Weighted clusters for a compass-type model on an eight-coordinated hexagonal net, K = (−1, −0.2)

Spins 1/2 with Pauli matrices σ = (X, Y, Z) sit on an infinite eight-coordinated hexagonal net. Its 3D cell has six sites (A1 to A6), and A2(0,0,1) is A2 shifted by (0,0,1) cells. Each cell's 24 bonds form two symmetry classes:
class 1, K₁ = −1: x-bonds A1–A2, A1–A2(0,0,1), A1–A6(−1,0,0), A1–A6(−1,0,1), A2–A3, A2–A3(0,0,−1), A3–A4(−1,0,0), A3–A4(−1,0,1), A4–A5, A4–A5(0,0,−1), A5–A6, A5–A6(0,0,1) (making one-dimensional strands)
class 2, K₂ = −0.2: y-bonds A1–A3(0,1,0), A1–A3(1,1,0), A1–A5, A1–A5(0,1,0), A3–A5, A3–A5(−1,−1,0); z-bonds A2–A4, A2–A4(0,1,0), A2–A6, A2–A6(−1,−1,0), A4–A6(0,−1,0), A4–A6(−1,−1,0) (making sheets)
H = Σ K σᵞᵢσᵞⱼ counts each bond once. Here γ is the bond's own axis. Bound the ground-state energy per site, e.

Bounds are rounded outwards (lower ones down, upper ones up), and a tiny safety margin can shift even round values. Gaps and percentages come from the printed numbers.

Let k₁, k₂ be the means of ⟨σᵞσᵞ⟩ over each class. Then e = −2k₁ − 0.4 k₂. A symmetry that permutes the bonds' axes permutes X, Y and Z with them, by a rotation that includes time reversal if the permutation is odd. A site's half of its bonds splits by axis into anticommuting sums, with norms (2, 0.4) at A1. Their squares add, so e ≥ −√(2² + 0.4²) ≥ −2.0397.

Any state bounds e from above. These repeat a unit along the given cell vectors, perhaps with commuting or disjoint gates on top, so that interval arithmetic can evaluate them on the infinite lattice.
optimized unit | repeated by | e ≤
six unentangled spins | (1,0,0) (0,1,0) (0,0,1) | −2 + 10⁻⁶
six spins with 24 commuting gates exp(−iθSᶻSᶻ), one a bond, in local axes | (1,0,0) (0,1,0) (0,0,1) | −2.0051
one 12-site cluster | (1,0,0) (0,1,0) (0,0,2) | −2 + 10⁻⁶
one 12-site cluster joined by three 4-site gates | (1,1,−1) (1,0,0) (0,1,1) | −2 + 10⁻⁶

For Anderson's cluster bound, spread one cell's total couplings, −12 for k₁ and −2.4 for k₂, over the matching terms in a cluster, to make an operator W. Averaged over its symmetry copies, ⟨W⟩ = 6e in the ground state, so e ≥ λ/6 for its lowest eigenvalue λ. The weights can be tuned, and other terms added with weights that cancel over equivalent places, since neither changes that average. These are five of 38 clusters tried with tuned weights, each the best trade-off of bound and simplicity in its size range, except II, picked as a weaker contrast:
I, a square with two of its 19 neighbours: A1, A2, A3, A5, A4, A6
II, a square with two of its 20 neighbours: A1, A2, A6, A5, A4(0,1,0), A3(1,1,0)
III, a square with four of its 20 neighbours: A1, A2, A4, A5, A3, A6, A1(0,−1,0), A4(0,1,0)
IV, a square with six of its 19 neighbours: A1, A2, A3, A5, A1(0,−1,0), A3(1,1,0), A4(0,1,0), A6(−1,−1,0), A4, A6
V, a class-1 square with ten of its 23 neighbours: A1, A2, A3, A2(0,0,1), A3(0,1,0), A1(−1,−1,0), A5(0,1,0), A5(−1,−1,0), A1(0,−1,0), A3(1,1,0), A4(0,1,0), A4(0,1,1), A6(−1,−1,0), A6(−1,−1,1)

The table has certified lower bounds on e, with the number of free weights in brackets. The gap is from a row's best bound to the best trial state's energy, relative to that energy's magnitude, 2.0051.
cluster | sites | bonds by class | equal weights | tuned weights | added pair terms | added four-site terms | gap | seconds
I | 6 | 4+4 | −2.0135 | none free | −2.0135 (1) | none free | 0.42% | 0.1
II | 6 | 3+6 | −2.0221 | none free | none free | none free | 0.85% | <0.1
III | 8 | 4+8 | −2.0118 | −2.0091 (4) | −2.0091 (22) | not run | 0.20% | 0.2
IV | 10 | 6+12 | −2.0082 | −2.0071 (3) | −2.0071 (15) | not run | 0.10% | 0.3
V | 14 | 12+12 | −2.0141 | −2.0086 (6) | −2.0083 (48) | not run | 0.16% | 31
On IV, tuned weights close 35% of the gap from −2.0082 and added pair terms none.

Number the sites of III from 1 to 8. Each row's terms share its weight evenly.
for | terms | equal weight | mean in a ground state of that W | tuned weight
k₁ | 1–2, 3–4 | −6 | 0.996 | −1.5
k₁ | 2–5, 4–6 | −6 | 0.991 | −10.5
k₂ | 1–4, 2–3 | −0.6 | 0.038 | −0.6
k₂ | 2–6, 4–5 | −0.6 | 0.042 | −1
k₂ | 2–8, 4–7 | −0.6 | 0.059 | −0.4
k₂ | 5–7, 6–8 | −0.6 | 0.107 | −0.4
Equal weights let k₂ be 0.038 on 1–4 but 0.107 on the equivalent 5–7. Tuning gives these two terms the weights −0.30 and −0.20, and both means become 0.048 in a mixture of the tuned W's lowest states. With these rounded weights, interval Cholesky factorization proves W ≥ −12.0544, so e ≥ −2.0091.

The best lower bound is the table's entry for IV with tuned weights, whose certificate isn't printed. So −2.0071 ≤ e ≤ −2.0051.

Retuning cluster IV, without added terms, at other values of K₂ gives these bounds, beside its uncertified means:
K₂ | e ≥ | k₁ | k₂
−0.8 | −2.1838 | 0.78 | 0.39
−0.6 | −2.0791 | 0.94 | 0.17
−0.4 | −2.0306 | 0.98 | 0.08
0 | −2.0001 | 1.00 | 0.00
0.2 | −2.0066 | 1.00 | −0.03
0.6 | −2.0575 | 0.97 | −0.09
Used as a trial state at another K₂, the original ground state has energy e + (2k₂)(K₂ + 0.2), which can't be below that row's bound. Since e ≤ −2.0051, K₂ = 0 gives k₂ ≥ (−2.0001 + 2.0051)/0.4 ≥ 0.012 and K₂ = −0.4 gives k₂ ≤ (−2.0306 + 2.0051)/(−0.4) ≤ 0.064.